Sobolev's inequality for an ellipsoidal well

A particle in three dimensions has H = −∇² − λv (ħ²/2m = 1), with v = e^(−s)/s and s² = x² + 4y² + 4z². Enclose the coupling λ* above which it binds.

Bounds are rounded outwards (lower ones down, upper ones up). Their gap and ratio come from the rounded numbers as printed.

Sobolev's inequality ∫|∇ψ|² ≥ 3(π/2)^(4/3)‖ψ‖₆² and Hölder's exclude binding while λ(∫v^(3/2))^(2/3) ≤ 3(π/2)^(4/3). The form s² has the matrix [[1, 0, 0], [0, 4, 0], [0, 0, 4]], with determinant 16 and trace 9. As ∫s²v^(3/2) ds = √6·√π/9, ∫v^(3/2) = 4π·(√6·√π/9)/√16 = √6·π^(3/2)/9, and λ* ≥ 3(27π/32)^(1/3) > 4.15.

For a trial function f(s), cut off far out, |∇s|² averages to a third of the trace. Here f = (1 − e^(−3s/2))/s has ∫s²f′² ds = 3/4 and ∫s²vf² ds = ln(25/16), so λ* ≤ 3·(3/4)/(ln(25/16)) = 9/(4 ln(25/16)) < 5.05.

So 4.15 ≤ λ* ≤ 5.05, a gap of 18% of the upper bound. The bounds' ratio is 1.22, of which a factor 1.19 is the arithmetic over the geometric mean of the matrix's eigenvalues.